Ground state of 31 particles with the Yukawa repulsion exp(−0.5r)/r in a 3D harmonic trap

31 identical classical particles move in 3 dimensions, each with the energy U = ρ²/2 at distance ρ from the centre. Each of the 465 pairs adds v = exp(−0.5r)/r, with r the straight-line distance. Enclose the lowest energy E₀ over all configurations.

Bounds are rounded outwards (lower ones down, upper ones up). Gaps come from the printed bounds, and shares of the gap are rounded so that they add up.

The tangent in r² at r = 2.68 gives v ≥ 0.21201 − 0.015916r² (rounded outwards). As Σ_pairs r² ≤ 31 Σρ², each particle is left with U − 0.493396ρ² ≥ 0, and E₀ ≥ 98.5.

The best of 600 numerical descents (point group C2), with its particles grouped by ρ, and with distances and energies from the unrounded positions:
particles | ρ | nearest r | ΣU | Σv within
4 | 0.85 to 0.86 | 1.387 | 1.450 | 2.154
27 | 2.06 to 2.2 | 1.41 to 1.47 | 61.216 | 40.783
Pairs between rows add 17.948. The total, verified and rounded up, gives E₀ ≤ 123.551.

Let K(x, x′) = Σ_m K_m(ρ, ρ′) P_m(cos γ), with Legendre polynomials of the angle γ at the centre. If each K_m is a positive semidefinite form in a few functions of ρ, then Σ_ij K, with i = j included, is a sum of squares. Subtracting it and sharing the one-body terms among the pairs gives E₀ ≥ 465 min [v − 2K(x, x′) + W(x) + W(x′)] with W = [U − K(x, x)]/30. With functions adapted to the trial configuration above, a semidefinite program picks K at sampled positions, and the minimum is then bounded rigorously on small cells, and far out by the growth of U. Its dual, the relaxed optimum, is a pair distribution that no configuration need have. The table gives its (uncertified) particle count and mean ρ in zones cut midway between the rows above. Gaps are relative to 31a|v′(a)| = 18.2, with a = 1.43 the median nearest distance.
functions for m = 0, 1, … | relaxed optimum | lower bound | gap | seconds
3 1 1 1 | 2.43 at 0.98, 28.57 at 1.86 | 110.3 | 73% | 4.9
4 3 2 2 1 1 | 1.96 at 0.35, 29.04 at 2.04 | 121.70 | 10% | 5.5
5 3 3 2 2 2 1 1 | 4.24 at 0.9, 26.76 at 2.13 | 123.117 | 2.4% | 6.7
6 4 4 3 3 2 2 2 1 1 1 | 4.33 at 0.9, 26.67 at 2.14 | 123.424 | 0.70% | 8.6
7 5 5 4 4 3 3 2 2 2 2 1 1 | 4.36 at 0.9, 26.64 at 2.14 | 123.443 | 0.59% | 7.3

A harmonic costs nothing on a thin shell where its own sum vanishes. On the trial's largest row, the unrounded angles give Σ_ij P_m(cos γ) = 0.0004, 0.002, 0.09, 0.04, 0.44, 0.2, 0.73, 5.68, 132.58, 67.56, 3.75, 11.79 for m = 1 to 12. Of the best kernel's gap of 0.108 (with shares from unrounded values), 24% is the trial's Σ_ij K, led by m = 5 (10%), m = 8 (6%) and m = 7 (3%). Passing from sampled positions to whole cells loses 16%, and the rest is pairs above the minimum.

The number n of particles with ρ < 1.4375 is 4 in the trial and 4.36 in the best kernel's relaxed optimum. Once n is fixed, pairs with two, one or no particles there can have separate minima. For n = 4 a new kernel gives 6 × 0.262409 + 108 × 0.2648803 + 351 × 0.2657336 ≥ 123.454. One more kernel is made for n = 0 to 3 together and one for n = 5 to 31 together (25 s in all), and each n takes the best bound from any kernel, the earlier ones included:
n | E, at least
0 to 1 | 123.666
2 | 123.609
3 | 123.525
4 | 123.454
5 | 123.460
6 | 123.499
7 | 123.541
8 to 31 | 123.585
Bounds above 123.551 rule out all but n = 3 to 7 for a ground state. In all, 123.454 ≤ E₀ ≤ 123.551, a gap of 0.53% against the tangent's 138%.